Magnetization steps of spins 3/2 on a gyroelongated square pyramid

All 9 sites have spin s = 3/2. H = Σ J Sᵢ·Sⱼ over 20 bonds:
J = 4 on 1–5, 1–6, 2–6, 2–7, 3–7, 3–8, 4–5, 4–8, 5–6, 5–8, 6–7, 7–8
J = 3 on 1–2, 1–4, 1–9, 2–3, 2–9, 3–4, 3–9, 4–9
Bound the lowest energy E(S) of each total spin. With M the total Sᶻ, which M are provably the ground state's in H − hM?

Bounds on E(S) are rounded outwards (lower ones down, upper ones up). Gaps, steps and percentages come from the printed numbers.

The polarized state has E(27/2) = 8×6.75 + 12×9 = 162. A magnon Σ uᵢS⁻ᵢ lowers this by ε if εuᵢ = Σⱼ J sⱼ(uᵢ − uⱼ). Here Σⱼ J sⱼ is 25.5 on {1,2,3,4}, 24 on {5,6,7,8} and 18 on {9}, which leads to ε(ε − 69/2)(ε − 36)(ε² − (93/2)ε + 486)(ε² − (99/2)ε + 540)² = 0. The largest ε is 36. With each spin split into 2s spins 1/2, magnons are bosons whose hard cores and SᶻSᶻ repulsion (J > 0) only raise the energy, so E(27/2 − k) ≥ 162 − 36k, and ε is the saturation field. A mode with this ε has u = 1 on {5,7} and −1 on {6,8}, and 0 elsewhere.

For S = 7/2, split H − 11.5M into solvable pieces, whose minima add up to a lower bound. S(A) sums the spins on the sites A, and a ⊗ b → c gives the sizes of two spins and of their sum. M′ is a piece's own M:
  0.5 S(1,2,6)² − 0.5M′ is least at spin 1/2: 0.5×0.75 − 0.5×(1/2) = 0.125; likewise S(1,4,5)², S(2,3,7)² and S(3,4,8)²
  0.75 S(1,2,9)² − 2.75M′ is least at spin 3/2: 0.75×3.75 − 2.75×(3/2) = −1.3125; likewise S(1,4,9)², S(2,3,9)² and S(3,4,9)²
  1.5 S(1,5,6)² − 4.5M′ is least at spin 1/2: 1.5×0.75 − 4.5×(1/2) = −1.125; likewise S(2,6,7)², S(3,7,8)² and S(4,5,8)²
  0.5 S(1,3)·S(2,4) − 0.5M′ is least at 3 ⊗ 3 → 0: 0.5×(−12) − 0.5×0 = −6
  S(5,7)·S(6,8) − 2M′ is least at 3 ⊗ 3 → 1: −11 − 2×1 = −13
Bonds in several pieces get their full J: 1.5 + 1 + 0.5 = 3 on 1–2; 3 + 1 = 4 on 1–5, 5–6; 2×1.5 = 3 on 1–9 (and bonds equivalent by symmetry). The pieces' fields total 4.5 + 2×2.75 + 3×0.5 = 11.5 on 1, 2, 3, 4; 2×4.5 + 2 + 0.5 = 11.5 on 5, 6, 7, 8; 4×2.75 = 11 on 9. The field missing on single spins costs at most 0.5×(3/2) = 0.75. Subtract the squares' s(s+1) terms, 123.75. The sum is 4×0.125 − 4×1.3125 − 4×1.125 − 6 − 13 − 0.75 − 123.75 = −152.75, so at M = S, E(S) ≥ −152.75 + 11.5S.

A moment bound minimizes ⟨H⟩ requiring only ⟨O†O⟩ ≥ 0 for spin polynomials O of a given degree (at degree 3, scalars and vectors on connected sites), and that S² acts as S(S+1) in the moments used. From degree 2 it also uses two facts about a sector's lowest state: ⟨[H, Sᵢ·Sⱼ×Sₖ]⟩ = 0, and ⟨[O, [H, O]]⟩ ≥ 0 for O = Σ c Sᵢ·Sⱼ. At S = 7/2 the sizes are 8 (<0.1 s), 113 (0.1 s) and 930 (1 s) moments. Certified bounds on E(S), with the pieces retuned for each S:
S | multiplets | magnons ≥ | pieces ≥ | degree 1 ≥ | degree 2 ≥ | degree 3 ≥ | trial ≤
25/2 | 8 | 126.00 | 123.75 | 95.10 | 125.43 | 125.99 | 126.00
23/2 | 36 | 90.00 | 85.50 | 63.06 | 92.07 | 93.14 | 93.32
21/2 | 120 | 54.00 | 48.75 | 33.68 | 61.45 | 62.54 | 63.00
19/2 | 321 | 18.00 | 18.50 | 6.98 | 33.57 | 34.74 | 35.18
17/2 | 720 | −18.00 | −11.25 | −17.06 | 8.41 | 9.61 | 10.29
15/2 | 1392 | −54.00 | −38.00 | −38.44 | −14.01 | −12.84 | −12.06
13/2 | 2352 | −90.00 | −60.25 | −57.14 | −33.70 | −32.57 | −31.89
11/2 | 3501 | −126.00 | −81.00 | −73.18 | −50.62 | −49.55 | −48.75
9/2 | 4600 | −162.00 | −98.25 | −86.55 | −64.79 | −63.76 | −62.89
7/2 | 5300 | −198.00 | −112.50 | −97.25 | −76.17 | −75.17 | −74.53
5/2 | 5256 | −234.00 | −123.50 | −105.28 | −84.80 | −83.80 | −83.02
3/2 | 4269 | −270.00 | −132.50 | −110.63 | −90.74 | −89.68 | −88.97
1/2 | 2400 | −306.00 | −133.50 | −113.25 | −93.99 | −92.77 | −92.20

Relative to the spectrum's width, about 162 + 92.2 = 254.2, the worst gaps to the trial energies are 84% for magnons (at S = 1/2), 17% for pieces (at S = 3/2), 12% for degree 1 (at S = 25/2), 0.77% for degree 2 (at S = 15/2) and 0.34% for degree 3 (at S = 9/2).

M = S is lowest wherever its trial energy − hS is below the lower bound − hS′ of every other spin S′. That proves these steps below saturation:
  M = 1/2 between h = 0 and −89.68 + 92.2 = 2.52
  M = 3/2 between h = −88.97 + 92.77 = 3.8 and −83.8 + 88.97 = 5.17
  M = 5/2 between h = −83.02 + 89.68 = 6.66 and −75.17 + 83.02 = 7.85
  M = 7/2 between h = −74.53 + 83.8 = 9.27 and −63.76 + 74.53 = 10.77
  M = 9/2 between h = −62.89 + 75.17 = 12.28 and −49.55 + 62.89 = 13.34
  M = 11/2 between h = −48.75 + 63.76 = 15.01 and −32.57 + 48.75 = 16.18
  M = 13/2 between h = −31.89 + 49.55 = 17.66 and −12.84 + 31.89 = 19.05
  M = 15/2 between h = −12.06 + 32.57 = 20.51 and 9.61 + 12.06 = 21.67
  M = 17/2 between h = 10.29 + 12.84 = 23.13 and 34.74 − 10.29 = 24.45
  M = 19/2 between h = 35.18 − 9.61 = 25.57 and 62.54 − 35.18 = 27.36
  M = 21/2 between h = 63 − 34.74 = 28.26 and 93.14 − 63 = 30.14
  M = 23/2 between h = 93.32 − 62.54 = 30.78 and 126 − 93.32 = 32.68
  M = 25/2 between h = 126 − 93.14 = 32.86 and 162 − 126 = 36
The widest of these, at 25/27 of the full M, spans 8.7% of the saturation field.